14 free fermions in an undecomino

A B · ·
C D E ·
F G · ·
H I J K

A to K are unit squares. Spinless fermions fill the lowest 14 levels λₙ of the continuum −∇² in their union, which has hard walls. Bound each level and the total energy. Which level is sin πx sin πy?

Bounds are rounded outwards (lower ones down, upper ones up). Gaps and percentages come from the printed bounds.

With area 11, the Li–Yau bound on the sum is 2π×14²/11 ≥ 111.9. Cutting the region into rectangles, and freeing each side that isn't entirely wall, lowers every level. A rectangle's levels are π² times the sum of (half-waves/length)² along x and y:

piece | size | hard on | levels/π²
ABCDFGHI | 2×4 | left, bottom, top | (1/4)² + (1/4)² = 1/8; (1/4)² + (1/2)² = 5/16; (1/4)² + (3/4)² = 5/8; (3/4)² + (1/4)² = 5/8; (3/4)² + (1/2)² = 13/16; (1/4)² + 1 = 17/16; (3/4)² + (3/4)² = 9/8; (3/4)² + 1 = 25/16; (1/4)² + (5/4)² = 13/8; (5/4)² + (1/4)² = 13/8; (5/4)² + (1/2)² = 29/16; too high: (3/4)² + (5/4)² = 17/8
E | 1×1 | right, bottom, top | (1/2)² + 1 = 5/4; too high: (3/2)² + 1 = 13/4
JK | 2×1 | right, bottom, top | (1/4)² + 1 = 17/16; (3/4)² + 1 = 25/16; too high: (5/4)² + 1 = 41/16

Hard partitions raise every level:

piece | size | levels/π²
ABCDFGHI | 2×4 | (1/2)² + (1/4)² = 5/16; (1/2)² + (1/2)² = 1/2; (1/2)² + (3/4)² = 13/16; 1 + (1/4)² = 17/16; (1/2)² + 1 = 5/4; 1 + (1/2)² = 5/4; 1 + (3/4)² = 25/16; (1/2)² + (5/4)² = 29/16; 1 + 1 = 2; (3/2)² + (1/4)² = 37/16; (1/2)² + (3/2)² = 5/2; (3/2)² + (1/2)² = 5/2; too high: 1 + (5/4)² = 41/16
E | 1×1 | 1 + 1 = 2; too high: 1 + 2² = 5
JK | 2×1 | (1/2)² + 1 = 5/4; 1 + 1 = 2; too high: (3/2)² + 1 = 13/4

Crouzeix–Raviart levels μₙ on triangles of diameter at most h give 1/λₙ ≤ 1/μₙ + (0.1893h)² (Liu). This proves λ₁₈ ≥ 27.4, which lets the Lehmann–Goerisch method turn 17 piecewise polynomial Ritz functions into lower bounds. Level by level, there are four lower bounds and two upper ones:

n | ≥ cut | ≥ enclosing 4×4 box | ≥ Liu | ≥ Lehmann | ≤ Ritz | ≤ partitioned
1 | 1.23 | 1.23 | 2.84 | 2.8640 | 2.8641 | 3.09
2 | 3.08 | 3.08 | 4.65 | 4.6937 | 4.6938 | 4.94
3 | 6.16 | 3.08 | 7.64 | 7.7186 | 7.7187 | 8.02
4 | 6.16 | 4.93 | 8.84 | 8.9770 | 8.9771 | 10.49
5 | 8.01 | 6.16 | 10.28 | 10.4220 | 10.4222 | 12.34
6 | 10.48 | 6.16 | 11.72 | 11.8503 | 11.8504 | 12.34
7 | 10.48 | 8.01 | 12.19 | 12.3244 | 12.3246 | 12.34
8 | 11.10 | 8.01 | 14.10 | 14.3206 | 14.3208 | 15.43
9 | 12.33 | 10.48 | 14.66 | 14.8916 | 14.8918 | 17.89
10 | 15.42 | 10.48 | 16.58 | 16.8529 | 16.8532 | 19.74
11 | 15.42 | 11.10 | 17.68 | 17.9655 | 17.9661 | 19.74
12 | 16.03 | 12.33 | 19.35 | 19.7391 | 19.7393 | 19.74
13 | 16.03 | 12.33 | 21.51 | 21.9278 | 21.9300 | 22.83
14 | 17.88 | 15.42 | 22.11 | 22.6022 | 22.6042 | 24.68

Below, bracketing sums the cut and partitioned columns, and the finer Liu row and the last row sum theirs. The other rows are separate runs. Rows with a polynomial degree use Lehmann–Goerisch and Ritz, on meshes that are plain or graded towards the re-entrant corners. Liu's totals are compared with the last upper bound.

method | size | total ≥ | total ≤ | gap/upper | time
bracketing | 3 and 3 pieces | 149 | 204 | 27% | –
Liu, h = 0.50 | 246 edges | 150.5 | – | 20% | 40 ms
Liu, h = 0.13 | 4152 edges | 184.1 | – | 1.6% | 0.5 s
degree 2 | 71 functions | no bound, as Ritz value 17 is 30.54 | 205.1 | – | 6 ms
degree 3 | 172 functions | 181.9 | 188.3 | 3.4% | 20 ms
degree 3, graded | 478 functions | 185.2 | 187.8 | 1.4% | 40 ms
degree 5, graded | 2246 functions | 187.1497 | 187.1563 | 0.0035% | 0.2 s

The function sin πx sin πy vanishes on every grid line, so 2π² = 19.739… is an exact level. Only the enclosure of λ₁₂ contains it, so it is that level, and simple. It has 11 nodal domains, where Courant's theorem allows 12.